The best shape of cluster for the Hubbard model with exchange on the square lattice at n = 1

Spin-½ electrons move on an infinite two-dimensional lattice. The bond vectors, in the lattice basis, are (1,0), (0,1). Each site has four bonds.

  H = Σ_bonds [−t T_ij + J S_i·S_j] + Σ_sites (U/2) q_i²,

with T_ij = Σ_σ (c†_iσ c_jσ + h.c.), q_i = n_i − 1 and S_i the spin at i. Here t = 1, J = −1 and U = 8. There is n = 1 electron per site, and e is the ground-state energy per site.

Which of these clusters of six sites gives the highest lower bound on e? Sites are named by position, so 10 is the site at (1,0).
  (a) 00 01 02 10 12 20
  (b) 00 01 02 11 20 21
  (c) 02 10 11 12 13 21
  (d) 02 10 11 12 13 22
  (e) 01 02 10 11 21 22
  (f) 00 01 02 10 11 20
  (g) 00 01 02 10 11 21
  (h) 01 02 10 11 12 21
  (i) 00 01 02 10 11 12

Bounds are rounded outwards (lower ones down, upper ones up), and a tiny safety margin can shift even round values. Gaps come from the printed numbers.

Averaging a ground state over the lattice's symmetries keeps its energy and gives equivalent terms equal means. So if a cluster operator h has the same total coefficient, for each type of term, as one cell of H, then e = ⟨h⟩, which is at least the lowest level λ of h over all sectors of particle number and Sᶻ. Particle–hole symmetry makes a chemical potential unnecessary. A cluster's means refer to the lowest state of h, or to a mixture if there are several. A cell has two bonds, so with the sites numbered as listed, equal weights are:
cluster | bonds | shape | weight of a bond | of a site
(a) | 12 14 23 35 46 | path | 2/5 | 1/6
(b) | 12 23 24 46 56 | tree | 2/5 | 1/6
(c) | 14 23 34 36 45 | tree | 2/5 | 1/6
(d) | 14 23 34 45 46 | tree | 2/5 | 1/6
(e) | 12 14 34 45 56 | tree | 2/5 | 1/6
(f) | 12 14 23 25 45 46 | 4-ring, two dangling sites | 1/3 | 1/6
(g) | 12 14 23 25 45 56 | 4-ring, two dangling sites | 1/3 | 1/6
(h) | 12 14 25 34 45 46 | 4-ring, two dangling sites | 1/3 | 1/6
(i) | 12 14 23 25 36 45 56 | two 4-rings | 2/7 | 1/6

Upper bounds come from trial states. Uncorrelated sites, filled at random so as to minimize just the on-site terms, have energy 0. A Hartree–Fock state (local spins up to 0.50, a net spin of 0.50 per site) gives e ≤ −0.499999. Separate strips holding 7/8 of the bonds, in matrix-product states of bond dimension 1, give e ≤ −0.437499. A gap is the distance from a lower bound to −0.499999, relative to the energy 0.499999 gained over the uncorrelated sites.

N lists the particle numbers in one optimal mixture, with uncertified probabilities.
cluster | equal weights | optimized weights | gap | N | seconds
(a) | −0.743536 | −0.630754 | 26% | 6 | 0.3
(b) | −0.734135 | −0.553119 | 11% | 5 (0.038), 6 (0.925), 7 (0.037) | 0.5
(c) | −0.739501 | −0.519891 | 4.0% | 6 | 0.2
(d) | −0.734263 | −0.500001 | 0.00040% | 6 | 0.3
(e) | −0.743313 | −0.536605 | 7.3% | 6 | 0.5
(f) | −0.614473 | −0.507416 | 1.5% | 6 | 0.3
(g) | −0.615374 | −0.501533 | 0.31% | 6 | 0.4
(h) | −0.618395 | −0.500001 | 0.00040% | 6 | 0.2
(i) | −0.540406 | −0.501502 | 0.30% | 6 | 0.3

Clusters (d) and (h) tie for best after optimization, while with equal weights (i) is best. More bonds do not settle it: (i) has 7, against 5 in (d). Reweighting helps (d) most, by 0.234262.

The weights of (a) round to
  h = −0.66 T_12 − (T_14 + T_23)/2 − 0.34(T_35 + T_46)/2 − 0.66 S_1·S_2 − (S_1·S_4 + S_2·S_3)/2 − 0.34(S_3·S_5 + S_4·S_6)/2 + 2.52(q_1² + q_2²)/2 + 1.33(q_3² + q_4²)/2 + 0.15(q_5² + q_6²)/2.
With 0, 1, 2, … electrons the lowest levels are about 4.00, 1.90, 0.63, −0.09, −0.48, −0.587, −0.631, −0.587, −0.48, −0.09, 0.63, 1.90, 4.00. The proved minimum gives e ≥ −0.630816. A separate certificate, not shown, has less rounded coefficients, and its own minimum over all particle numbers gives −0.630754.

For (d), h is the sum over rows of the coefficient times the average of the operators.
operators | equal share | mean at equal shares (uncertified) | optimized coefficient, rounded
T_ij, total −2:
  T_14, T_45, T_46 | 3/5 | 0.95 | −1.039
  T_23 | 1/5 | 1.35 | −0.255
  T_34 | 1/5 | 0.97 | −0.706
q_i², total 4:
  q_1², q_5², q_6² | 1/2 | 0.17 | 0.697
  q_2² | 1/6 | 0.22 | 0.122
  q_3² | 1/6 | 0.31 | 1.023
  q_4² | 1/6 | 0.41 | 2.158
S_i·S_j, total −2:
  S_1·S_4, S_4·S_5, S_4·S_6 | 3/5 | −0.15 | −0.962
  S_2·S_3 | 1/5 | −0.37 | −0.301
  S_3·S_4 | 1/5 | −0.13 | −0.737
The levels are about 4.00, 1.38, 0.38, −0.06, −0.26, −0.43, −0.500, −0.43, −0.26, −0.06, 0.38, 1.38, 4.00. The proved minimum gives e ≥ −0.500001. Equal weights let ⟨T_23⟩ exceed ⟨T_14⟩ by 0.40, and the optimum brings both to about 0.00002.

Two shapes can share H, each adding its own λ. Pairing (d) with (a), (b), (c), (e), (f), (g), (h) or (i) gains nothing at this precision.

Result: −0.500001 ≤ e ≤ −0.499999, so the bounds meet to within a few units of the last digit. The lower bound comes from cluster (d), as worked above.

With U and J tripled, the optimized bounds become (a) −1.500001, (b) −1.500001, (c) −1.500001, (d) −1.500001, (e) −1.500001, (f) −1.500001, (g) −1.500001, (h) −1.500001 and (i) −1.500001, so now (a), (b), (c), (d), (e), (f), (g), (h) and (i) tie for best.